How a Zeeman field on S4 polarizes the rest of CH₂CHCHS

C₃H₄S is the planar all-trans zigzag CH₂–CH–CH–S, numbered 1 to 4 in that order. Its chain bonds lie in the yz plane at ±30° to +y, with the even atoms towards +z, and all its angles are 120°. It has C1–C2 = 1.35, C2–C3 = 1.45, C3–S4 = 1.64 and C–H = 1.09 Å. Ĥ is the Coulomb Hamiltonian of 4 π electrons (34 more are frozen) in 4 orbitals: π₁² π₂² of Hartree–Fock (RHF) in cc-pVDZ, and the 2 virtual π combinations closest to the STO-3G space. Its rounded integrals define a finite-basis problem, not the continuum one. Energies are in Eh, with totals counted from E(RHF) = −513.427 Eh. The Fock levels are π₁ −0.466 (33% on C2), π₂ −0.348 (45% on S4), π₃ 0.116 (38% on C3) and π₄ 0.322 (46% on C2). Percentages are uncertified weights of orbitals on atoms and, below, of vectors in excitations i → a of the RHF determinant (only the largest are listed).

ψ is the lowest of 20 ¹A′ states (in Cs), with energy E₀. Let O_b be the π spin S_z on atom b, in Löwdin-orthogonalized projections of the valence STO-3G functions. Adding −εO_a to Ĥ, where a is S4, changes ⟨O_b⟩ by εR_b to first order. Bound R_b, first when b is C1. Bounds are rounded outwards. Widths are taken from the printed bounds; other table entries, intermediate steps and diagnostics use unrounded values.

As an exception, the self-response's ratio to the uncoupled one comes from the printed numbers. Its range is rounded outwards.

R_b = 2⟨f|K⁻¹|g⟩, where K = Ĥ − E₀, and f and g are O_aψ and O_bψ, both triplets. An untimed diagonalization, then verified, supplies ψ and the gap in K ⪰ Δ for each symmetry in which f has a part:
symmetry | states | lowest state | Δ | f consists of | ‖f‖ | ‖g‖ | ⟨f, g⟩
³A′ | 15 | 85% π₂ → π₃ | 0.142 | 60% π₂ → π₃ and 25% π₁ → π₃ | 0.4061 | 0.4136 | −0.0326

For any x and y, with residuals r = f − Kx and s = g − Ky, J = ⟨f, y⟩ + ⟨x, s⟩ is off by ⟨r|K⁻¹|s⟩. As ‖2K⁻¹ − 1/Δ‖ ≤ 1/Δ, R_b lies in 2J + (⟨r, s⟩ ± ‖r‖‖s‖)/Δ (Barnsley–Robinson). With x = y = 0 this is (−0.03255 ± 0.4061×0.4136)/0.142 ≈ [−1.42, 0.96]. Taking x = f/ω, with f's mean excitation energy ω = 0.160, and y likewise, gives −0.6836 + (−0.002381 ± 0.1168×0.1266)/0.142 ≈ [−0.81, −0.59]. Later rows make J stationary in larger spaces: the span of O_cψ over all atoms c, or excitations of the determinant. Widths are relative to the uncertified R_b = −0.719.
x and y | dimension | ms | 2J | centre shift | ± | R_b | relative width | R_a
x = y = 0 | 0 | 0.6 | 0 | −0.229 | 1.183 | [−1.42, 0.96] | 331% | [0.00, 2.33]
x ∝ f, y ∝ g | 1 | 0.6 | −0.684 | −0.017 | 0.104 | [−0.81, −0.59] | 31% | [2.06, 2.26]
span of all O_cψ | 3 | 1 | −0.7204 | 0.002 | 0.0265 | [−0.745, −0.691] | 7.5% | [2.138, 2.203]
singles | 4 | 0.7 | −0.563 | −0.376 | 0.842 | [−1.79, −0.09] | 236% | [1.72, 3.84]
up to doubles | 11 | 0.7 | −0.592 | −0.36 | 0.772 | [−1.73, −0.18] | 216% | [1.83, 3.74]

2J is no bound off the diagonal: it is too high in the row 'x ∝ f, y ∝ g' and too low in 'span of all O_cψ'. The 3 vectors made from the correlated ψ give an interval 29 times narrower than the 11 excitations of the determinant.

For all atoms, beside the uncertified sum over uncoupled RHF orbitals:
b | bonds from S4 | ⟨f, g⟩ | uncoupled | x ∝ f, y ∝ g | span of all O_cψ | first of all the trial spaces to fix the sign
S4 | 0 | 0.1649 | 0.451 | [2.06, 2.26] | [2.138, 2.203] | x ∝ f, y ∝ g
C3 | 1 | −0.1456 | −0.361 | [−1.98, −1.63] | [−1.847, −1.777] | x ∝ f, y ∝ g
C2 | 2 | 0.0132 | 0.006 | [0.21, 0.49] | [0.336, 0.385] | x ∝ f, y ∝ g
C1 | 3 | −0.0326 | −0.095 | [−0.81, −0.59] | [−0.745, −0.691] | x ∝ f, y ∝ g

The signs provably alternate with the number of bonds. By the best bounds on R_a, the self-response is 4.74 to 4.89 times the uncoupled one.